Frenkel–Kontorova chain in the potential 0.3(1 − cos x) + 0.1(1 − cos 2x)

An infinite classical chain has atoms at real positions xᵢ, measured as phases of the substrate (radians in H), and H = Σ [W(xᵢ₊₁ − xᵢ) + V(xᵢ)], with W(d) = (d − a)²/2 and V(x) = 0.3(1 − cos x) + 0.1(1 − cos 2x). Bound the least energy per site, E₀, over all configurations and mean spacings, for a = 45°, 75°, 90°, 105°, 150° and 155°.

Bounds are rounded outwards (lower ones down, upper ones up). Gaps come from the printed bounds.

Give the link from x to y the energy W(y − x) + (V(x) + V(y))/2 + u(y) − u(x). For any bounded u the last two terms telescope, so the cheapest link bounds E₀ from below. The symmetry (x, y) → (−y, −x) allows an odd u, so take u = Σ bₘ sin mx, with m = 1 to n. A linear program chooses the bₘ, and interval arithmetic on a refined grid, with a bound on the curvature between its points, proves each minimum. By periodicity only |y − x − a| ≤ π matters.

For a = 45°, the trial state, from a search of periodic ones, has every x = 0°. It gives E₀ ≤ 0.30843, while states with mean steps of 51.4° and 60° lie 19% and 31% higher (such comparisons use unrounded energies, and omit rivals with periods over 7 sites, which can lie closer or slightly lower). With u = 0 a cheapest link runs from about −19° to 19°, and changes sin x by 0.65, which a chain cannot do on average. Percentages are relative to the upper bound.

n | bₘ | lower bound | gap
0 | – | 0.0449 | 85%
1 | 0.4 | 0.2416 | 22%
2 | 0.438, 0.085 | 0.2948 | 4.4%
3 | 0.451, 0.100, 0.029 | 0.30746 | 0.31%
5 | not listed | 0.30834 | 0.029%

For a = 75°, the trial state takes x = 0°, 57.1°, 139.1°, 220.9°, 302.9° and repeats 360° further on, a mean step of 72°. It gives E₀ ≤ 0.38013, while states with mean steps of 60° and 90° lie 6.6% and 10% higher. With u = 0 a cheapest link runs from about −33° to 33°, and changes sin x by 1.1.

n | bₘ | lower bound | gap
0 | – | 0.119 | 69%
1 | 0.215 | 0.3359 | 12%
2 | 0.2103, 0.0214 | 0.3666 | 3.6%
3 | 0.2059, 0.0215, 0.0081 | 0.37858 | 0.41%
5 | not listed | 0.37980 | 0.087%

For a = 90°, the trial state takes x = 36.8°, 131.8°, 228.2°, 323.2° and repeats 360° further on, a mean step of 90°. It gives E₀ ≤ 0.38504, while states with mean steps of 102.9° and 72° lie 7.2% and 11% higher. With u = 0 a cheapest link runs from about −39° to 39°, and changes sin x by 1.3.

n | bₘ | lower bound | gap
0 | – | 0.167 | 57%
1 | 0.166 | 0.3697 | 4.0%
2 | 0.1602, 0.0056 | 0.3744 | 2.8%
3 | 0.1564, 0.0051, 0.0081 | 0.38467 | 0.096%

For a = 105°, the trial state has 24 relaxed values of x (not listed) and repeats 2520° further on, a mean step of 105°. It gives E₀ ≤ 0.38779, while states with mean steps of 102.9° and 120° lie 0.11% and 6.6% higher. With u = 0 a cheapest link runs from about −47° to 47°, and changes sin x by 1.5.

n | bₘ | lower bound | gap
0 | – | 0.220 | 43%
1 | 0.104 | 0.3690 | 4.8%
2 | 0.124, −0.009 | 0.3777 | 2.6%
3 | 0.1203, −0.0108, 0.0120 | 0.38599 | 0.46%
5 | not listed | 0.38754 | 0.064%

For a = 150°, the trial state has 19 relaxed values of x (not listed) and repeats 2880° further on, a mean step of 151.6°. It gives E₀ ≤ 0.38441, while states with mean steps of 154.3° and 144° lie 0.036% and 1.7% higher. With u = 0 a cheapest link runs from about 2° to 153°, and changes sin x by 0.42. A step is skipped if the linear program's unrounded optimum gains under 0.1% on the step before.

n | bₘ | lower bound | gap
0 | – | 0.3046 | 21%
1 | 0.04 | 0.3121 | 19%
2 | 0.052, −0.081 | 0.3681 | 4.2%
3 | 0.0511, −0.0786, −0.0085 | 0.37486 | 2.5%
5 | not listed | 0.38342 | 0.26%
8 | – | gains under 0.1% | –

For a = 155°, the trial state takes x = 0°, 170.6°, 340.2°, 496.8°, 653.6°, 786.4°, 943.2°, 1099.8°, 1269.4° and repeats 1440° further on, a mean step of 160°. It gives E₀ ≤ 0.38005, while states with mean steps of 154.3° and 180° lie 0.47% and 4.0% higher. With u = 0 a cheapest link runs from about 2° to 158°, and changes sin x by 0.34.

n | bₘ | lower bound | gap
0 | – | 0.3034 | 20%
1 | 0.03 | 0.3085 | 19%
2 | 0.044, −0.096 | 0.3610 | 5.0%
3 | 0.0454, −0.0979, −0.0092 | 0.3684 | 3.1%
5 | not listed | 0.37816 | 0.50%
8 | not listed | 0.37970 | 0.092%

The lower bounds took 5 s.